The bottom of a frustrated band on an infinite decorated chain of four sites per cell

The operator cᵢ† puts a particle on site i. H is the sum of h over all shifts of the site numbers by multiples of 4. Enclose the lowest one-particle energy E₀ for
  (a) h = (c₁†c₂ + c₁†c₃ − 2c₁†c₄ − 2c₂†c₃ − 2c₂†c₄ + c₂†c₇ + c₃†c₇ + c₃†c₈ + h.c.) + c₄†c₄
  (b) h = (c₁†c₂ − c₁†c₃ + c₁†c₄ + c₂†c₃ + c₂†c₄ + c₂†c₇ + c₃†c₇ + c₃†c₈ + h.c.) − c₁†c₁ − c₂†c₂ + c₃†c₃
  (c) h = (−2c₁†c₂ + c₁†c₃ − 2c₁†c₄ + c₂†c₃ + c₂†c₄ + c₂†c₇ − c₃†c₇ − c₃†c₈ + h.c.) + c₁†c₁ + 2c₂†c₂
  (d) h = (2c₁†c₂ − c₁†c₃ + 2c₁†c₄ − c₂†c₃ − c₂†c₄ − c₂†c₇ − c₃†c₇ + 2c₃†c₈ + h.c.) + c₂†c₂ + c₃†c₃

Bounds, including intermediate ones, are rounded outwards (lower ones down, upper ones up). Percentages come from the rounded numbers as printed.

(a) For amplitudes that gain a phase z = exp(ik) per cell, H becomes
  [0, 1, 1, −2]
  [1, 0, −2 + z, −2]
  [1, −2 + z⁻¹, z + z⁻¹, z]
  [−2, −2, z⁻¹, 1]
Making every hopping negative can only lower E₀, as replacing ψ by |ψ| shows. The least ratio Hψ/ψ of any positive ψ is then a lower bound (Barta). With all hoppings negative and z = 1, (4, 6, 7, 4) goes to (−21, −33, −40, −23), so E₀ ≥ −23/4 = −5.75.

With the true signs, and x = cos k in [−1, 1], the leading minors of H + 5 are
  5
  24
  70x + 86 ≥ 16, least at x = −1
  −32x² + 348x + 388 ≥ 8, least at x = −1
The last is never negative and the others are positive, so by Sylvester's criterion E₀ ≥ −5. But det(H + 4.9) = −31.2x² + 328.158x + 347.8691 is −11.4889 at x = −1, so a level lies below −4.9.

Hence −5 ≤ E₀ ≤ −4.9, a gap of 1.9% of the upper bound's depth below the spectrum's mean (at 1/4). Numerically (uncertified) E₀ ≈ −4.9603, so the upper bound has 60% of the slack.

(b) Now H(z) is
  [−1, 1, −1, 1]
  [1, −1, 1 + z, 1]
  [−1, 1 + z⁻¹, 1 + z + z⁻¹, z]
  [1, 1, z⁻¹, 0]
With all hoppings negative and z = 1, (7, 9, 9, 6) goes to (−31, −40, −40, −25), so E₀ ≥ −40/9 ≥ −4.45.

With the true signs, the leading minors of H + 2.9 are
  1.9
  2.61
  −0.58x + 2.479 ≥ 1.899, least at x = 1
  3.6x² − 1.282x + 0.7591 ≥ 0.6449, least at x ≈ 0.178
So E₀ ≥ −2.9. But det(H + 2.8) = 3.2x² − 2.336x − 1.8064 is −2.2288 at x = 0.4, so a level lies below −2.8.

Hence −2.9 ≤ E₀ ≤ −2.8, a gap of 3.9% of the upper bound's depth below the spectrum's mean (at −1/4). Numerically E₀ ≈ −2.8789, so the upper bound has 79% of the slack.

(c) Now H(z) is
  [1, −2, 1, −2]
  [−2, 2, 1 + z, 1]
  [1, 1 + z⁻¹, −z − z⁻¹, −z]
  [−2, 1, −z⁻¹, 0]
With all hoppings negative and z = 1, (5, 5, 8, 5) goes to (−23, −21, −36, −23), so E₀ ≥ −23/5 = −4.6.

With the true signs, the leading minors of H + 3.7 are
  4.7
  22.79
  −58.98x + 65.223 ≥ 6.243, least at x = 1
  −2.8x² − 149.826x + 160.7851 ≥ 8.1591, least at x = 1
So E₀ ≥ −3.7. But det(H + 3.6) = −2.4x² − 136.992x + 138.3696 is −1.0224 at x = 1, so a level lies below −3.6.

Hence −3.7 ≤ E₀ ≤ −3.6, a gap of 2.3% of the upper bound's depth below the spectrum's mean (at 3/4). Numerically E₀ ≈ −3.6120, so the lower bound has 88% of the slack.

(d) Now H(z) is
  [0, 2, −1, 2]
  [2, 1, −1 − z, −1]
  [−1, −1 − z⁻¹, 1 − z − z⁻¹, 2z]
  [2, −1, 2z⁻¹, 0]
With all hoppings negative and z = 1, (7, 6, 8, 7) goes to (−34, −31, −41, −36), so E₀ ≥ −31/6 ≥ −5.17.

With the true signs, the leading minors of H + 3.9 are
  3.9
  15.11
  −34.02x + 65.339 ≥ 31.319, least at x = 1
  63.2x² − 73.278x + 21.4321 ≥ 0.1913, least at x ≈ 0.580
So E₀ ≥ −3.9. But det(H + 3.8) = 62.4x² − 63.104x + 3.8576 is −12.0944 at x = 0.5, so a level lies below −3.8.

Hence −3.9 ≤ E₀ ≤ −3.8, a gap of 2.3% of the upper bound's depth below the spectrum's mean (at 1/2). Numerically E₀ ≈ −3.8985, so the upper bound has 99% of the slack.